Order of two Bloch levels at X in a simple cubic lattice with space group Pm3̄

A particle in the infinite continuum has H = −∇² + V, with

V = 0.5 C₁
C₁ = cos(2x + y) + cos(2x − y) + cyclic

Lengths are in units of a/2π and energies of (2πħ/a)²/2m, for a cube of side a. Reciprocal vectors G = (h, j, l) have integer entries, and |G|² = h² + j² + l².

At Bloch vector k = (1/2, 0, 0), sector A is even under (x, y, z) → (−x, y, z), (−x, −y, z) and (x, y, −z). Sector B is even under (x, −y, z) and (x, y, −z), and odd under (−x, y, z). Bound their lowest levels, E_A and E_B, and Δ = E_B − E_A. “+ cyclic” adds the two images, under x → y → z → x, of all the terms before it in its sum.

Bounds are rounded outwards (lower ones down, upper ones up), and each term in a sum's upper bound is rounded up. Percentages, and bounds on Δ for this V, come from the printed numbers.

Term by term, V ≥ v = −(0.5×6) = −3.

Sector A has symmetrized waves of kinetic energy 0.25, 1.25, 1.25, …, of which six are needed.

function | kinetic energy t | mean square
f₁ = cos(x/2) | 0.25 | 1/2
f₂ = cos(3x/2) cos y | 3.25 | 1/4
f₃ = cos(x/2) cos 2z | 4.25 | 1/4
f₄ = cos(x/2) cos 2y cos z | 5.25 | 1/8
f₅ = cos(3x/2) cos 2z | 6.25 | 1/4
f₆ = cos(5x/2) cos y | 7.25 | 1/4

C₁f₁ = f₂ + f₃ + 2 f₄ + f₅ + f₆
Vf₁ = 0.5 f₂ + 0.5 f₃ + f₄ + 0.5 f₅ + 0.5 f₆

So f₁ has energy θ = 0.25, and squared couplings (after normalization) w₂ = 0.5²/2 = 0.125, w₃ = 0.5²/2 = 0.125, w₄ = 1²/4 = 0.25, w₅ = 0.5²/2 = 0.125 and w₆ = 0.5²/2 = 0.125. Orthogonal to f₁, H ≥ t + v ≥ 1.25 − 3 = −1.75. By the Schur complement, any E below −1.75 with Σ w/(t + v − E) ≤ θ − E is a lower bound. At E = −1.76 the sum is 0.125/2.01 + 0.125/3.01 + 0.25/4.01 + 0.125/5.01 + 0.125/6.01 ≤ 0.063 + 0.042 + 0.063 + 0.025 + 0.021 = 0.214, and θ − E = 2.01, so E_A ≥ −1.76. Temple's inequality gives nothing from f₁, since −1.75, the bound on the sector's second level, doesn't exceed θ. V averages 0.25 in f₄, so f₁ + u f₄ has energy (0.25 + 0.5 u + 1.375 u²)/(1 + 0.25 u²), and u = −0.19 gives E_A ≤ 0.21.

Sector B starts at t = 0.25, 1.25, 1.25, …, of which six are needed.

function | t | mean square
g₁ = sin(x/2) | 0.25 | 1/2
g₂ = sin(3x/2) cos y | 3.25 | 1/4
g₃ = sin(x/2) cos 2z | 4.25 | 1/4
g₄ = sin(x/2) cos 2y cos z | 5.25 | 1/8
g₅ = sin(3x/2) cos 2z | 6.25 | 1/4
g₆ = sin(5x/2) cos y | 7.25 | 1/4

C₁g₁ = −g₂ − g₃ + 2 g₄ + g₅ + g₆
Vg₁ = −0.5 g₂ − 0.5 g₃ + g₄ + 0.5 g₅ + 0.5 g₆

Here θ = 0.25, and w₂ = 0.5²/2 = 0.125, w₃ = 0.5²/2 = 0.125, w₄ = 1²/4 = 0.25, w₅ = 0.5²/2 = 0.125 and w₆ = 0.5²/2 = 0.125. E must stay below 1.25 − 3 = −1.75. At E = −1.76 the sum is 0.125/2.01 + 0.125/3.01 + 0.25/4.01 + 0.125/5.01 + 0.125/6.01 ≤ 0.063 + 0.042 + 0.063 + 0.025 + 0.021 = 0.214, and θ − E = 2.01, so E_B ≥ −1.76. Temple fails, as −1.75 ≤ θ. V averages −0.25 in g₄, so g₁ + u g₄ has energy (0.25 + 0.5 u + 1.25 u²)/(1 + 0.25 u²), and u = −0.21 gives E_B ≤ 0.20.

So far −1.97 ≤ Δ ≤ 1.96, which leaves the order open. Now let P project on a sector's n functions of least kinetic energy, listed above or not. Ritz's upper bound ignores the rest. Schur's lower bound keeps the couplings to them, but lowers V to −3 among them. Aronszajn's lowers W = V + 3 ≥ 0 to WP(PWP)⁻¹PW, and also bounds the second level, which Temple's inequality needs.

sector | n | Ritz (upper) | Schur | Aronszajn | Temple | (upper − best lower)/splitting | time
A | 1 | 0.25 | −1.76 | −1.76 | no bound | 1.1×10⁴% | 4 ms
A | 3 | 0.25 | −0.88 | −0.80 | no bound | 5921% | 5 ms
A | 7 | 0.21 | −0.07 | −0.05 | −0.93 | 1466% | 5 ms
A | 19 | 0.0982 | 0.0957 | 0.0958 | 0.0705 | 14% | 6 ms
A | 45 | 0.09684 | 0.09629 | 0.09630 | 0.08809 | 3.0% | 10 ms
A | 104 | 0.0963927 | 0.0963914 | 0.0963914 | 0.0963526 | 0.0073% | 26 ms
A | 230 | 0.09639156 | 0.09639155 | 0.09639155 | 0.09639152 | 5.6×10⁻⁵% | 0.1 s
B | 1 | 0.25 | −1.76 | −1.76 | no bound | 1.1×10⁴% | 4 ms
B | 3 | 0.25 | −0.88 | −0.80 | no bound | 5921% | 4 ms
B | 7 | 0.21 | −0.07 | −0.05 | −2.00 | 1466% | 5 ms
B | 19 | 0.0813 | 0.0778 | 0.0780 | 0.0356 | 19% | 6 ms
B | 45 | 0.07928 | 0.07853 | 0.07855 | 0.06468 | 4.1% | 10 ms
B | 104 | 0.0786596 | 0.0786576 | 0.0786577 | 0.0785867 | 0.011% | 27 ms
B | 230 | 0.07865786 | 0.07865785 | 0.07865785 | 0.07865779 | 5.6×10⁻⁵% | 0.1 s

Hence −0.01773371 ≤ Δ ≤ −0.01773369, and B is lower. Among all the levels at this k (uncertified), E_A is band 2 and E_B is band 1.

First-order perturbation theory gives Δ = 0, missing the splitting. Second order gives 0.25 − 0.125/3 − 0.125/4 − 0.25/5 − 0.125/6 − 0.125/7 ≈ 0.0884 for A, which is provably too low, by about 45% of |Δ|. For B it gives 0.25 − 0.125/3 − 0.125/4 − 0.25/5 − 0.125/6 − 0.125/7 ≈ 0.0884, which is provably too high, by about 55% of |Δ|.

With λV in place of V, second order predicts Δ ≈ 0 at every λ.

λ | certified Δ
−1 | [0.0177, 0.0178]
0.25 | [−0.000274, −0.000273]
0.5 | [−0.00219, −0.00218]
1 | [−0.0178, −0.0177]
2 | [−0.195, −0.194]
4 | [−1.56, −1.55]